Deep tunnelling of CD₃ in 2-chloro-5-methylfuran

The CD₃ group of 2-chloro-5-methylfuran (SMILES Cc1ccc(Cl)o1) turns about its C–C bond. In cm⁻¹, on 2π-periodic functions,

H = −2.79 d²/dφ² + V, V = 398(1 − cos 3φ)/2 − 13(1 − cos 6φ)/2.

V was fitted to MP2/def2-TZVP energies along a relaxed scan, and F = 2.79 comes from the reduced moment of inertia; the rounded numbers define H.

The ground state, of energy E₀, has period 2π/3. The lowest level whose state gains a phase exp(2πi/3) over that angle lies higher by δ. Bound δ without subtracting two energies. All claims are about this model, not about experiment.

Bounds on E₀, δ and the integrals M and R are rounded outwards (lower ones down, upper ones up), but the tabulated q± and ψ± to the nearest. Ratios, percentages and bounds on δ come from the printed numbers.

Put θ = 3φ, let ψ be the ground state, and write M = ∫ψ² dθ and R = ∫ψ⁻² dθ over one period. Write the other state as fψ, with f(θ + 2π) = exp(2πi/3)f(θ). Then δ = min 25.11∫ψ²|f′|²/∫ψ²|f|². Over any period f changes by √3|f|, so by Cauchy–Schwarz 3|f|² ≤ R∫ψ²|f′|², and δ ≥ 75.33/(MR). Since 4·13 < 398, V rises all the way from θ = 0 to π, and ψ falls. Now try f = 1 + (exp(2πi/3) − 1)t, with t(θ) = R⁻¹∫₀^θ ψ⁻². It has |f|² = 1 − 3t(1 − t), and ψ²t ≤ θ/R up to π, so ∫ψ²|f|² ≥ M − 3π²/R and δ ≤ 75.33/(MR − 3π²).

A rough E₀ is enough. With c = cos θ, exp(1.75c) has local energy 109.1006 − 155.0575c + 89.89938c² ≥ 42.2, which is Barta's lower bound. The state cos^6(θ/2) has ⟨c⟩ = 6/7 and energy 25.11·6²/44 + 398/14 − 13·13/(7·8) ≈ 20.54 + 28.43 − 3.02. So 42.2 ≤ E₀ ≤ 46.

Start at the barrier top with ψ = 1, ψ′ = 0, and follow ψ″ = qψ, q = (V − E₀)/25.11, into the well. By Sturm's comparison a larger q makes ψ larger. On 8 steps of 22.5°, use q₊ = (max V − 42.2)/25.11 or q₋ = (min V − 46)/25.11, with values of ψ± at each step's end:

θ | V | q₋ | q₊ | ψ₋ | ψ₊
180° to 157.5° | 398.0 to 380.9 | 13.34 | 14.17 | 2.22 | 2.31
157.5° to 135° | 380.9 to 333.2 | 11.44 | 13.49 | 8.23 | 9.41
135° to 112.5° | 333.2 to 264.1 | 8.684 | 11.59 | 27.9 | 37.0
112.5° to 90° | 264.1 to 186.0 | 5.575 | 8.835 | 78.3 | 127
90° to 67.5° | 186.0 to 111.7 | 2.618 | 5.727 | 175 | 361
67.5° to 45° | 111.7 to 51.8 | 0.2304 | 2.770 | 304 | 818
45° to 22.5° | 51.8 to 13.2 | −1.304 | 0.3818 | 403 | 1440
22.5° to 0° | 13.2 to 0.0 | −1.832 | −1.153 | held | 1960

The first entries are cosh(3.652π/8) and cosh(3.764π/8). ψ₋ is held constant from the step on which it would turn down, since the true ψ keeps rising. Integrating exactly, M ≤ 2∫ψ₊² ≤ 3700000 and R ≤ 2∫ψ₋⁻² ≤ 0.551, which already proves δ ≥ 3.69×10⁻⁵ cm⁻¹. The table refines the steps, and its starred rows use 45.618 ≤ E₀ ≤ 45.62, from 9 plane waves and a Schur complement.

steps | M | R | δ | upper/lower | time
8 | [290000, 3700000] | [0.532, 0.551] | [3.69×10⁻⁵, 0.000489] | 13 | 2 ms
20 | [632000, 1920000] | [0.5331, 0.5402] | [7.26×10⁻⁵, 0.000224] | 3.1 | 3 ms
100 | [932000, 1330000] | [0.5340, 0.5378] | [0.000105, 0.000152] | 1.45 | 10 ms
500 | [1000000, 1230000] | [0.5343, 0.5375] | [0.000113, 0.000141] | 1.25 | 50 ms
2500 | [1020000, 1210000] | [0.5343, 0.5374] | [0.000115, 0.000139] | 1.21 | 200 ms
2500* | [1037800, 1045900] | [0.537030, 0.537062] | [0.0001341, 0.0001352] | 1.0082 | 200 ms
20000* | [1041200, 1042400] | [0.5370434, 0.5370487] | [0.00013456, 0.00013473] | 1.0013 | 1.4 s

At 2500 steps the rough E₀ accounts for 96% of ln(upper/lower). In the end E₀ is known to 0.002 cm⁻¹ and δ to 1.7×10⁻⁷, or 0.13% of itself; subtraction would need both levels to 9 digits (uncertified, it gives 0.00013464). Half a tunnelling period of the CD₃ group in 2-chloro-5-methylfuran is about 1.2×10⁻⁷ s. Mathieu's deep-well formula 150.66·√(2/π)·s^(3/4)·exp(−4√s), with s = 398/25.11 ≈ 15.8503 and the term −13(1 − cos 6φ)/2 ignored, gives 0.000116, or 0.862 times the lower bound.

Gaps and ratios use the printed bounds unless stated. Intermediate decimals and uncertified values are each rounded from full precision. The final bounds are the row with 20000 steps, and the worked staircase is the first row.